Weighted cluster bounds for the t–J model on the hexagonal close-packed lattice at n = 3/8

Spin-½ electrons move on an infinite three-dimensional lattice with sites A and B in each cell, and the operators c are projected so that no site is doubly occupied. Each cell's bonds, with the far end's cell offset in brackets, are of two types:
  α: A–B, B–A(1,0,0), B–A(0,1,0), B–A(0,0,1), B–A(1,0,1), B–A(0,1,1)
  β: A–A(1,0,0), B–B(1,0,0), A–A(0,1,0), B–B(0,1,0), A–A(1,−1,0), B–B(1,−1,0)
Each site has twelve bonds.

  H = Σ_bonds [−t T_ij + J(S_i·S_j − (1/4) n_i n_j)],

with T_ij = Σ_σ (c†_iσ c_jσ + h.c.), n_i = n_i↑ + n_i↓ and S_i the spin at i. Here t = 1 and J = 0.4. There are n = 3/8 electrons per site, or 3/4 per cell, and e is the ground-state energy per site. How well do clusters of 2 to 10 sites bound e from below?

Bounds are rounded outwards (lower ones down, upper ones up), and a tiny safety margin can shift even round values. Unless stated otherwise, gaps and percentages come from the printed numbers.

Single bonds. Sharing each site's terms equally among its bonds writes H − μ Σ n_i, with μ = −12, as a sum of two-site operators h.
  α, 6 per cell: h = −T_12 + 0.4 S_1·S_2 − 0.1 n_1 n_2 + (n_1 + n_2). With N = 0 to 2 electrons the lowest levels are 0, 0 and 1.6.
  β, 6 per cell: the same h as α.
A cell has ⟨Σ n_i⟩ = 0.75, so e ≥ [6 × (0) + 6 × (0) − 12 × 0.75]/2 = −4.5000.

Upper bounds come from trial states. Uncorrelated sites, filled at random, have energy −27/320. A Fermi sea with one fixed spin direction on each site (a net spin of 0.19 per site) gives e ≤ −1.3600. Separate rods holding 13/24 of the bonds, in matrix-product states of bond dimension 50, give e ≤ −1.3597. A gap is the distance from a lower bound to −1.3600, relative to the energy −27/320 + 1.3600 ≈ 1.2756 gained over the uncorrelated sites.

Anderson's clusters. Averaging a ground state over the lattice's symmetries keeps its energy and gives equivalent terms equal means. All sites are equivalent. So if a cluster operator h has the same total coefficient, for each type of term, as one cell of H − μ Σ n_i, then 2e − 0.75μ = ⟨h⟩, which is at least the lowest level λ of h over all sectors of particle number and Sᶻ. Each bound has its own best μ, and a cluster's means refer to a mixture of the lowest states of h with the right density. The table gives the lower bound on e when each total is shared equally, and when the shares are optimized. Sites are named by position, so B100 is site B of cell (1,0,0).
row | sites | shape | bonds | largest sector | equal weights | optimized | gap | seconds
(a) | A000 B000 A010 | triangle | 2α 1β | 6 | −4.1905 | −4.1264 | 217% | <0.1
(b) | A000 B000 A010 A100 | complete graph | 3α 3β | 12 | −3.7001 | −3.7001 | 183% | <0.1
(c) | B000 A001 B001 A011 A101 | seven triangles | 6α 3β | 30 | −3.7431 | −3.6666 | 181% | <0.1
(d) | B000 A010 B010 A100 B100 A110 | eight triangles | 6α 6β | 90 | −3.2976 | −3.2976 | 152% | <0.1
(e) | A011 B100 A101 B101 A111 A201 | eight triangles | 6α 5β | 90 | −3.4523 | −3.3416 | 155% | 0.2
(f) | A000 B000 A010 B010 A100 B100 A110 | eleven triangles | 7α 8β | 210 | −3.1028 | −3.0100 | 129% | 0.4
(g) | A021 B110 A111 B111 A121 A201 A211 | nine triangles | 6α 7β | 210 | −3.2119 | −3.0668 | 134% | 0.3
(h) | A000 B000 A010 B010 A100 B100 A110 B110 | 14 triangles | 8α 10β | 560 | −3.0735 | −2.9142 | 122% | 0.5
(i) | A010 B010 A020 A100 B100 A110 B110 A200 | 13 triangles | 7α 10β | 560 | −3.1038 | −2.8977 | 121% | 0.8
(j) | B000 B001 B010 A011 B011 B100 A101 B101 A111 | 15 triangles | 12α 9β | 1680 | −3.0201 | −3.0010 | 129% | 0.9
(k) | A011 B011 B100 A101 B101 A111 B111 A201 A211 | 15 triangles | 10α 10β | 1680 | −2.8583 | −2.6729 | 103% | 2
(l) | B000 A001 B001 B010 A011 B011 B100 A101 B101 A111 | 20 triangles | 14α 11β | 4200 | −2.8205 | −2.7258 | 107% | 4
(m) | B010 A011 B011 A021 B100 A101 B101 B110 A111 A201 | 20 triangles | 13α 11β | 4200 | −2.8158 | −2.5715 | 95% | 10
With equal weights (c) and (i) each lose to some smaller cluster. Optimized, (k) with 9 sites beats every equal-weight row. At equal size, optimized (i) beats (h), (k) beats (j) and (m) beats (l) despite having fewer bonds.

Number the sites as listed, from 1. Row (a) has bonds α 12 23, β 13. Its optimized weights, at μ = −2.97, round to
  h = −6(T_12 + T_23)/2 − 6 T_13 + 2.4(S_1·S_2 + S_2·S_3)/2 + 2.4 S_1·S_3 − 0.6(n_1 n_2 + n_2 n_3)/2 − 0.6 n_1 n_3 + 5.64(n_1 + n_3)/2 + 0.3 n_2.
With 0, 1, 2, … electrons the lowest levels are about 0.00, −6.026, −6.023, 2.94. The proved minimum gives e ≥ [−6.0256 − 2.97 × 0.75]/2 ≥ −4.1266. A separate certificate, not shown, has less rounded coefficients, and its own minimum over all particle numbers gives −4.1264.

Row (c) has bonds α 12 14 15 23 34 35, β 24 25 45. Its optimized weights, at μ = −6.96, round to
  h = −6(T_12 + T_14 + T_15 + T_23 + T_34 + T_35)/6 − 6(T_24 + T_25 + T_45)/3 + 2.4(S_1·S_2 + S_1·S_4 + S_1·S_5 + S_2·S_3 + S_3·S_4 + S_3·S_5)/6 + 2.4(S_2·S_4 + S_2·S_5 + S_4·S_5)/3 − 0.6(n_1 n_2 + n_1 n_4 + n_1 n_5 + n_2 n_3 + n_3 n_4 + n_3 n_5)/6 − 0.6(n_2 n_4 + n_2 n_5 + n_4 n_5)/3 + 3.74(n_1 + n_3)/2 + 10.18(n_2 + n_4 + n_5)/3.
The levels are about 0.00, −2.113, −2.113, 0.58, 5.33, 11.72. The proved minimum gives e ≥ [−2.1131 − 6.96 × 0.75]/2 ≥ −3.6666.

Row (e) has bonds α 23 25 26 34 45 46, β 13 15 35 36 56. Its optimized weights, at μ = 0.89, round to
  h = −5.22(T_23 + T_25 + T_34 + T_45)/4 − 0.78(T_26 + T_46)/2 − 3.69(T_13 + T_15)/2 + 0.05 T_35 − 2.36(T_36 + T_56)/2 + 2.75(S_2·S_3 + S_2·S_5 + S_3·S_4 + S_4·S_5)/4 − 0.35(S_2·S_6 + S_4·S_6)/2 + 2.88(S_1·S_3 + S_1·S_5)/2 − 1.92 S_3·S_5 + 1.44(S_3·S_6 + S_5·S_6)/2 − 0.54(n_2 n_3 + n_2 n_5 + n_3 n_4 + n_4 n_5)/4 − 0.06(n_2 n_6 + n_4 n_6)/2 − 2.47(n_1 n_3 + n_1 n_5)/2 + 1.64 n_3 n_5 + 0.23(n_3 n_6 + n_5 n_6)/2 + 0.49 n_1 − 0.98(n_2 + n_4)/2 − 0.29(n_3 + n_5)/2 − n_6.
The levels are about 0.00, −4.44, −7.351, −7.351, −7.344, −7.30, −6.28. The proved minimum gives e ≥ [−7.3509 + 0.89 × 0.75]/2 = −3.3417. A separate certificate with less rounded coefficients gives −3.3416.

Row (h) has bonds α 12 23 25 34 47 56 67 78, β 13 15 24 26 35 37 46 48 57 68. In its certificate, at μ = −0.94, h is the sum over rows of the coefficient times the average of the operators.
operators | equal share | mean at equal shares (uncertified) | optimized coefficient, rounded
T_ij on α bonds, total −6:
  T_12, T_78 | 1/4 | 0.58 | −1.96
  T_23, T_25, T_47, T_67 | 1/2 | 0.56 | −2.75
  T_34, T_56 | 1/4 | 0.40 | −1.29
T_ij on β bonds, total −6:
  T_13, T_15, T_48, T_68 | 2/5 | 0.51 | −1.81
  T_24, T_26, T_37, T_57 | 2/5 | 0.34 | −3.79
  T_35, T_46 | 1/5 | 0.53 | −0.4
S_i·S_j on α bonds, total 2.4:
  S_1·S_2, S_7·S_8 | 1/4 | −0.05 | 3.17
  S_2·S_3, S_2·S_5, S_4·S_7, S_6·S_7 | 1/2 | −0.06 | −1.17
  S_3·S_4, S_5·S_6 | 1/4 | −0.02 | 0.4
n_i n_j on α bonds, total −0.6:
  n_1 n_2, n_7 n_8 | 1/4 | 0.09 | −0.6
  n_2 n_3, n_2 n_5, n_4 n_7, n_6 n_7 | 1/2 | 0.09 | 0.42
  n_3 n_4, n_5 n_6 | 1/4 | 0.09 | −0.42
S_i·S_j on β bonds, total 2.4:
  S_1·S_3, S_1·S_5, S_4·S_8, S_6·S_8 | 2/5 | −0.04 | 0.22
  S_2·S_4, S_2·S_6, S_3·S_7, S_5·S_7 | 2/5 | −0.02 | 2.46
  S_3·S_5, S_4·S_6 | 1/5 | −0.06 | −0.28
n_i n_j on β bonds, total −0.6:
  n_1 n_3, n_1 n_5, n_4 n_8, n_6 n_8 | 2/5 | 0.09 | −0.58
  n_2 n_4, n_2 n_6, n_3 n_7, n_5 n_7 | 2/5 | 0.11 | −0.72
  n_3 n_5, n_4 n_6 | 1/5 | 0.08 | 0.7
n_i, total 1.88:
  n_1, n_8 | 1/4 | 0.41 | 1.5
  n_2, n_7 | 1/4 | 0.38 | 1.36
  n_3, n_4, n_5, n_6 | 1/2 | 0.35 | −0.98
The levels are about 0.00, −3.00, −5.121, −5.124, −5.127, −4.92, −4.62, −3.55, −2.50. The proved minimum gives e ≥ [−5.1269 − 0.94 × 0.75]/2 ≥ −2.9160. A separate certificate with less rounded coefficients gives −2.9142. Equal weights let ⟨T_35⟩ exceed ⟨T_24⟩ by 0.19, and the optimum brings both to about 0.40.

Reweighting (h) gains 0.1593, or 9.3% of its gap at equal weights. By the unrounded bounds of separate runs, reweighting only T_ij gives 64% of that gain, only S_i·S_j gives 51%, only n_i n_j gives 7% and only n_i gives 4%. Reweighting all but T_ij gives 87%, all but S_i·S_j gives 90%, all but n_i n_j gives 99% and all but n_i gives 97%.

The gap 1.5542 of (h) splits among the terms of H by the difference of their uncertified means:
term | coefficient per site | mean in the bound | in the best trial state | part of the gap
T_ij on α bonds | −3 | 0.51435 | 0.22691 | 0.862
T_ij on β bonds | −3 | 0.40116 | 0.22645 | 0.524
S_i·S_j on α bonds | 1.2 | −0.05052 | 0.03194 | 0.099
n_i n_j on α bonds | −0.3 | 0.09604 | 0.12775 | −0.010
S_i·S_j on β bonds | 1.2 | −0.03682 | 0.03195 | 0.083
n_i n_j on β bonds | −0.3 | 0.11351 | 0.12781 | −0.004

Result: −2.5715 ≤ e ≤ −1.3600, a gap of 95%. The lower bound comes from row (m), by a separate certificate that is not shown.